Bottom of the lowest band, from local energies, in a base-centred orthorhombic lattice with space group Ccce

A particle in the infinite continuum has H = −∇² + V, where

V = −3 C₁ − 2 C₂
C₁ = cos x sin y sin z
C₂ = sin 2x sin 2y cos z

The coordinates are the phases bᵢ·r of the conventional cell's reciprocal basis, so ∇² = ∂x² + 1.5∂y² + 2∂z², with energies in units of ħ²b₁²/2m. Reciprocal vectors G = (h, j, l) have integer entries with h + j even, and |G|² = h² + 1.5j² + 2l². Bound the least energy E₀, which is measured from V's mean.

Bounds and percentage ranges are rounded outwards (lower limits down, upper ones up). Percentages come from the printed numbers.

Term by term V ≥ −(3×1 + 2×1) = −5, and subdividing the cell proves V ≥ v = −3.01. To improve on E₀ ≥ −3.01, write H = (∇ + ∇S)†·(∇ + ∇S) + ε, with S real and periodic. Here ε = V + ∇²S − |∇S|² is the local energy of exp(−S). The first term is nonnegative and annihilates exp(−S), so min ε ≤ E₀ ≤ max ε (Barta).

Build S from C₁ and C₂. Each symmetrized wave C below has −∇²C = tC, so its coefficient in ∇Cᵢ·∇Cⱼ is that in CᵢCⱼ times (tᵢ + tⱼ − t)/2.

wave | t | size at most
C₁ | 4.5 | 1
C₂ | 12 | 1
C₃ = cos 2x | 4 | 1
C₄ = cos 2y | 6 | 1
C₅ = cos 2z | 8 | 1
C₆ = cos 2x cos 2y | 10 | 1
C₇ = sin x cos y sin 2z | 10.5 | 1
C₈ = cos 2x cos 2z | 12 | 1
C₉ = cos 2y cos 2z | 14 | 1
C₁₀ = cos 4x | 16 | 1
C₁₁ = cos 2x cos 2y cos 2z | 18 | 1
C₁₂ = sin 3x cos y sin 2z | 18.5 | 1
C₁₃ = sin x cos 3y sin 2z | 22.5 | 1
C₁₄ = cos 4x cos 2z | 24 | 1
C₁₅ = cos 4y | 24 | 1
C₁₆ = sin 3x cos 3y sin 2z | 30.5 | 1
C₁₇ = cos 4y cos 2z | 32 | 1
C₁₈ = cos 4x cos 4y | 40 | 1
C₁₉ = cos 4x cos 4y cos 2z | 48 | 1

C₁² = 1/8 + (1/8) C₃ − (1/8) C₄ − (1/8) C₅ − (1/8) C₆ − (1/8) C₈ + (1/8) C₉ + (1/8) C₁₁, so |∇C₁|² = 9/16 + (5/16) C₃ − (3/16) C₄ − (1/16) C₅ + (1/16) C₆ + (3/16) C₈ − (5/16) C₉ − (9/16) C₁₁
C₁C₂ = (1/8) C₇ + (1/8) C₁₂ − (1/8) C₁₃ − (1/8) C₁₆, so ∇C₁·∇C₂ = (3/8) C₇ − (1/8) C₁₂ + (3/8) C₁₃ + (7/8) C₁₆
C₂² = 1/8 + (1/8) C₅ − (1/8) C₁₀ − (1/8) C₁₄ − (1/8) C₁₅ − (1/8) C₁₇ + (1/8) C₁₈ + (1/8) C₁₉, so |∇C₂|² = 3/2 + C₅ − (1/2) C₁₀ + (1/2) C₁₇ − C₁₈ − (3/2) C₁₉

For S = s₁C₁ + s₂C₂, ε has mean −0.5625 s₁² − 1.5 s₂², and its terms include C₁ times −3 − 4.5 s₁ and C₂ times −2 − 12 s₂.

The coefficients −2/3 and −1/6 would make ∇²S cancel V. Tuned for a term-by-term estimate, S = −0.66 C₁ − 0.17 C₂ gives
ε = −0.288375 − 0.03 C₁ + 0.04 C₂ − 0.136125 C₃ + 0.081675 C₄ − 0.001675 C₅ − 0.027225 C₆ − 0.08415 C₇ − 0.081675 C₈ + 0.136125 C₉ + 0.01445 C₁₀ + 0.245025 C₁₁ + 0.02805 C₁₂ − 0.08415 C₁₃ − 0.19635 C₁₆ − 0.01445 C₁₇ + 0.0289 C₁₈ + 0.04335 C₁₉.
The waves add up to at most 1.2734 in size, so E₀ ≥ −1.562.

Tuned for the true minimum, S = −0.55 C₁ − 0.14 C₂ gives
ε = −0.19955625 − 0.525 C₁ − 0.32 C₂ − 0.09453125 C₃ + 0.05671875 C₄ − 0.00069375 C₅ − 0.01890625 C₆ − 0.05775 C₇ − 0.05671875 C₈ + 0.09453125 C₉ + 0.0098 C₁₀ + 0.17015625 C₁₁ + 0.01925 C₁₂ − 0.05775 C₁₃ − 0.13475 C₁₆ − 0.0098 C₁₇ + 0.0196 C₁₈ + 0.0294 C₁₉.
Subdivision proves −0.719 ≤ ε ≤ 0.53 everywhere.

Since min ε is concave in S, it can be maximized numerically, and then proved by subdivision. The listed waves join S in order of their terms' sizes in the last ε above. The shortfall is measured from the upper end of −0.29536 ≤ E₀ ≤ −0.29535, which Ritz's method and a Schur complement give in 481 fully symmetric functions (the ground state is positive, so it has that symmetry).

waves in S | rounded coefficients of C₁, C₂ | E₀ ≥ | relative shortfall | time
C₁ and C₂ | −0.56, −0.15 | −0.719 | 143% | 0.1 s
+ C₁₁, C₁₆ | −0.61, −0.15 | −0.554 | 88% | 0.6 s
+ C₃, C₇, C₉ | −0.65, −0.16 | −0.440 | 49% | 3.4 s
+ C₄, C₈, C₁₃, C₁₈, C₁₉ | −0.65, −0.16 | −0.370 | 25% | 0.7 s
+ C₅, C₆, C₁₀, C₁₂, C₁₄, C₁₅, C₁₇ | −0.65, −0.16 | −0.351 | 19% | 0.7 s
+ 19 more from the previous row's ε | −0.66, −0.16 | −0.3045 | 3.1% | 1.4 s

Second-order perturbation theory gives −3²×(1/8)/4.5 − 2²×(1/8)/12 ≈ −0.291667, which is provably too high, by 1.2% to 1.3% of |E₀|.

Scale V by λ, and compare the first row's bound and relative shortfall with those of the Schur complement on the 9 functions of least t, which lowers λV among the rest to a floor proved afresh for each λ. Barta's bounds use the unrounded coefficients.

λ | E₀ at most | floor of λV | rounded coefficients in S | Barta | Schur
0.25 | −0.01824674 | −0.751 | −0.16, −0.040 | −0.0546 (199%) | −0.01824720 (0.0025%)
1 | −0.29535 | −3.01 | −0.56, −0.15 | −0.719 (143%) | −0.29589 (0.18%)
4 | −4.34 | −12.1 | −1.4, −0.39 | −5.99 (38%) | −4.86 (12%)
16 | −31.6 | −48.1 | −3.2, −0.86 | −34.3 (8.5%) | −45.0 (42%)

Barta's bound is the higher only at λ = 16.